Two spin-½ fermions on a ring with a barrier

Two spin-½ fermions (ħ = m = 1) move in the continuum on a ring of circumference 8, with −4 ≤ x ≤ 4, in the potential v(x) = 2χ[−0.5, 0.5], where χ is 1 on its interval and 0 elsewhere. They have the Gaussian repulsion w(r) = 2 exp(−4r²) along the chord r = (8/π)|sin(πΔx/8)|. E is the lowest singlet without flux. What does a flux Φ of half a quantum do?

Bounds, including those on one-particle levels, are rounded outwards (lower ones down, upper ones up). Tabulated gaps come from the printed numbers.

The lowest one-particle levels are:
Φ | orbital | free wavenumber | energy to first order in v | certified at least
0 | 1 | 0 | 0 + 0.250 | 0.071
0 | 2, 3 | ±(1/4)π | 0.308 + 0.250 ± 0.225 | 0.327, 0.629
0 | 4, 5 | ±(1/2)π | 1.234 + 0.250 ± 0.159 | 1.305, 1.693
½ | 1, 2 | ±(1/8)π | 0.077 + 0.250 ± 0.244 | 0.081, 0.283
Dropping w gives E ≥ 2 × 0.071 = 0.142.

A preliminary trial state gives E ≤ 0.31. Bazley's inequality w ≥ P[P(w + c)⁻¹P]⁻¹P − c holds for any projection P and shift c > 0. If P keeps the orbital products with energy under the cutoff 0.31 + c, all others stay at or above 0.31, and a finite matrix gives the bound. For the orbitals (1,1) alone, ⟨w⟩ ≈ 0.317 would become 1/2.583 − 0.3 ≈ 0.087 at c = 0.3. The cutoff 0.61 keeps (1,1) and (1,2), where 1/(w + 0.3) ≈ [[2.583, 0], [0, 2.268]]. From unrounded entries and orbital energies, H becomes [[0.2297, 0], [0, 0.5394]], which gives 0.229. The best trial state's main configurations in the first eight orbitals have these uncertified weights.
orbitals | energy | in that matrix's lowest state | in the best trial state
(1,1) | 2 × 0.071 = 0.142 | 1.0000 | 0.8620
(2,2) | 2 × 0.327 = 0.654 | left out | 0.0865
(1,3) | 0.071 + 0.629 = 0.700 | left out | 0.0363
(3,3) | 2 × 0.629 = 1.258 | left out | 0.0092
(2,4) | 0.327 + 1.305 = 1.632 | left out | 0.0022
(4,4) | 2 × 1.305 = 2.610 | left out | 0.0015
(3,5) | 0.629 + 1.693 = 2.322 | left out | 0.0009
all others | – | under 0.0005 | 0.0014

Rayleigh–Ritz gives upper bounds, and gaps are relative to w's effect, 0.165.
c | cutoff | states | lower | upper | gap | time
0.3 | 0.61 | 2 | 0.22 | 0.46 | 145% | 50 ms
1 | 1.31 | 6 | 0.282 | 0.323 | 25% | 50 ms
3 | 3.31 | 17 | 0.302 | 0.313 | 6.7% | 70 ms
10 | 10.31 | 52 | 0.3064 | 0.3076 | 0.73% | 80 ms
30 | 30.31 | 153 | 0.306696 | 0.306721 | 0.015% | 0.15 s
At the fixed cutoff 10.31, c = 0.5 gives 0.29575, c = 5 gives 0.30559, c = 10 gives 0.30649 and c = 11 gives only the omitted states' 10.31 − 11 = −0.69. Altogether 0.306696 ≤ E ≤ 0.306721. Even without w, the enclosures of the orbital energies would leave a gap of 7.7×10⁻⁶.

The same method encloses the other states.
state | bound without w | main orbitals and weight | lower | upper | minus E
lowest triplet at Φ = 0 | 0.398 | (1,2), over 99% | 0.407872 | 0.407893 | [0.101151, 0.101197]
lowest singlet at Φ = ½ | 0.162 | (1,1), 83% | 0.339518 | 0.339536 | [0.032797, 0.032840]
lowest triplet at Φ = ½ | 0.364 | (1,2), over 99% | 0.374371 | 0.374398 | [0.067650, 0.067702]
The flux raises the ground state by between 0.032797 and 0.032840. The ground state is a singlet at both fluxes.

Other repulsions give:
w | ground state at Φ = 0 | at Φ = ½ | shift
0.2 exp(−4r²) | singlet [0.17200, 0.17202] | singlet [0.19555, 0.19557] | [0.02353, 0.02357]
0.5 exp(−4r²) | singlet [0.20869, 0.20871] | singlet [0.23514, 0.23516] | [0.02643, 0.02647]
exp(−4r²) | singlet [0.25379, 0.25382] | singlet [0.28363, 0.28366] | [0.02981, 0.02987]
3 exp(−4r²) | singlet [0.33491, 0.33494] | singlet [0.36851, 0.36854] | [0.03357, 0.03363]